Error bounds on the occupation of 5π in ClBS

ClBS is linear, in the order Cl–B–S along z. It has Cl–B = 1.69 Å and B–S = 1.62 Å. Ĥ is the Coulomb Hamiltonian of 10 electrons (28 more are frozen) in 8 orbitals: 3π⁴ 11σ² 4π⁴ of Hartree–Fock (RHF) in cc-pVDZ, and the span of their 3 most occupied MP2 natural virtuals. Its rounded integrals define a finite-basis problem, not the continuum one. Energies are in mEh, with totals counted from E(RHF) = −881.786 Eh. The Fock levels are 3π −546 (86% on Cl), 11σ −529 (73% on S), 4π −394 (75% on S), 5π 209 (68% on B) and 12σ 482. Percentages are uncertified weights of orbitals on atoms and, below, of vectors in excitations i → a of the RHF determinant (only the largest are listed).

ψ is the lowest of 326 ¹A₁ states (in C₂v), and A is the occupation of 5π, the number of electrons in that shell. Operators are projected on these states. Enclose ⟨A⟩ in ψ from the means E, a and standard deviations σ, Δ of Ĥ, A in trial states φ: configuration interaction truncated by excitation rank. A sharp floor under the second level may be used. Bounds are rounded outwards. Widths are taken from the printed bounds; other table entries, intermediate steps and diagnostics use unrounded values.

As an exception, ratios quoted in the text come from the printed numbers. Bounds on sin θ are rounded up, and the worst-case cos θ down.

The one-electron matrix of A has the rounded eigenvalues 0 (×6), 1 (×2). Filling the unrounded ones from either end with 5 pairs gives A₋ = 0 ≤ A ≤ A₊ = 4. The determinant is an eigenstate of A, with Δ = 0, and its σ² = 289² is 38% 11σ 4π → 5π 12σ, 34% 4π² → 5π² and 11% 11σ² → 12σ². The second ¹A₁ level (96% 4π → 5π), rounded down, is β = 249. A verified Cholesky factorization of Ĥ − β plus a rank-one term proves that only ψ lies below it (this step needs the whole matrix, and is not timed below).

Write ψ = φ cos θ + χ sin θ, with χ ⊥ φ. Any admixture of levels above β adds to the spread of φ's energy, so (Temple, Eckart) tan θ ≤ σ/(β − E), which for CISD is 86.85/(249 + 60.3): at worst, sin θ = 0.2704 and cos θ = 0.9627. If B ⪰ 0 has mean b in φ, Cauchy–Schwarz gives ⟨B⟩ ≥ ⟨ψ|B|φ⟩²/b ≥ (b cos θ − Δ sin θ)²/b for a positive bracket (Weinhold). Here a = 0.070 and Δ = 0.3517. For B = A the bracket is 0.070×0.9627 − 0.3517×0.2704 = −0.028, which adds nothing to A₋. For B = 4 − A the bracket is 3.930×0.9627 − 0.3517×0.2704 = 3.688, so ⟨A⟩ ≤ 4 − 3.688²/3.930 ≈ 0.54.

The same steps for each trial state, with the milliseconds taken to find it, give:
φ | dimension | ms | E | σ | a | Δ | sin θ ≤ | lower | upper
RHF | 1 | <0.1 | 0.0 | 289 | 0.000 | 0 | 0.758 | A₋ | 2.30
CISD | 43 | 0.2 | −60.3 | 86.8 | 0.070 | 0.352 | 0.271 | A₋ | 0.54
CISDT | 127 | 0.7 | −60.9 | 79.3 | 0.072 | 0.359 | 0.249 | A₋ | 0.49
CISDTQ | 249 | 3 | −63.6 | 16.4 | 0.082 | 0.385 | 0.0525 | 0.046 | 0.133
CISDTQ5 | 308 | 4 | −63.7 | 8.63 | 0.082 | 0.387 | 0.0276 | 0.062 | 0.107

The width at CISDTQ5 is 55% of 0.0824, the distance from RHF's 0 to the uncertified true 0.0824.

Diagonalization (uncertified) gives E₀ = −63.69 and ⟨A⟩ = 0.0824, and locates the slack. For some of the trial states, the table compares the bound on sin θ that an exact E₀ would allow with the true value, and then shows what the error χ is made of and how much it changes ⟨A⟩:
φ | E − E₀ | Eckart's √((E − E₀)/(β − E₀)) | true sin θ | χ | cosine of χ and (A − a)φ | linear term, sin 2θ ⟨χ, Aφ⟩ | ⟨A⟩ − a
CISD | 3.4 | 0.11 | 0.042 | 73% quadruples | 0.26 | 0.0075 | 0.012
CISDT | 2.8 | 0.095 | 0.038 | 89% quadruples | 0.23 | 0.0062 | 0.010
CISDTQ | 0.091 | 0.018 | 0.0058 | 70% 5-fold excitations | 0.094 | 0.00042 | 0.00054
CISDTQ5 | 0.025 | 0.0089 | 0.0029 | 98% 6-fold excitations | 0.050 | 0.00011 | 0.00014

At CISDT, the bound on sin θ is 6.6 times the truth: it allows for an error only 313 above E₀, while the root-mean-square excitation is 2110. For CISDT, (A − a)φ is 94% doubles and χ mainly quadruples, and taking the two as parallel overstates the linear term 4.3-fold.

With CISDTQ5's sin θ ≤ 0.0276, other observables are bounded too:
observable | range | RHF | a | Δ | lower | upper
inverse-distance sum at S, Σ1/r over the active electrons, with r measured from the S nucleus (in a₀⁻¹) | [2.97, 5.91] | 4.145 | 4.129 | 0.305 | 4.111 | 4.147
dipole moment μ_z, Σqz over all charges q, about the centre of nuclear charge (in D) | [−57.7, 23.6] | −2.01 | −1.63 | 6.95 | −2.07 | −1.23

Varying B–S, with new orbitals, CISDTQ5 gives:
B–S | β − E | σ | sin θ ≤ | range | a | Δ | lower | upper
1.40 Å | 372 | 7.86 | 0.0212 | [0, 4] | 0.072 | 0.364 | 0.056 | 0.089
1.62 Å | 313 | 8.63 | 0.0276 | [0, 4] | 0.082 | 0.387 | 0.062 | 0.107
1.90 Å | 255 | 7.05 | 0.0277 | [0, 4] | 0.094 | 0.402 | 0.073 | 0.120
2.20 Å | 228 | 5.16 | 0.0227 | [0, 4] | 0.096 | 0.382 | 0.079 | 0.116
2.60 Å | 203 | 2.46 | 0.0122 | [0, 4] | 0.076 | 0.323 | 0.067 | 0.084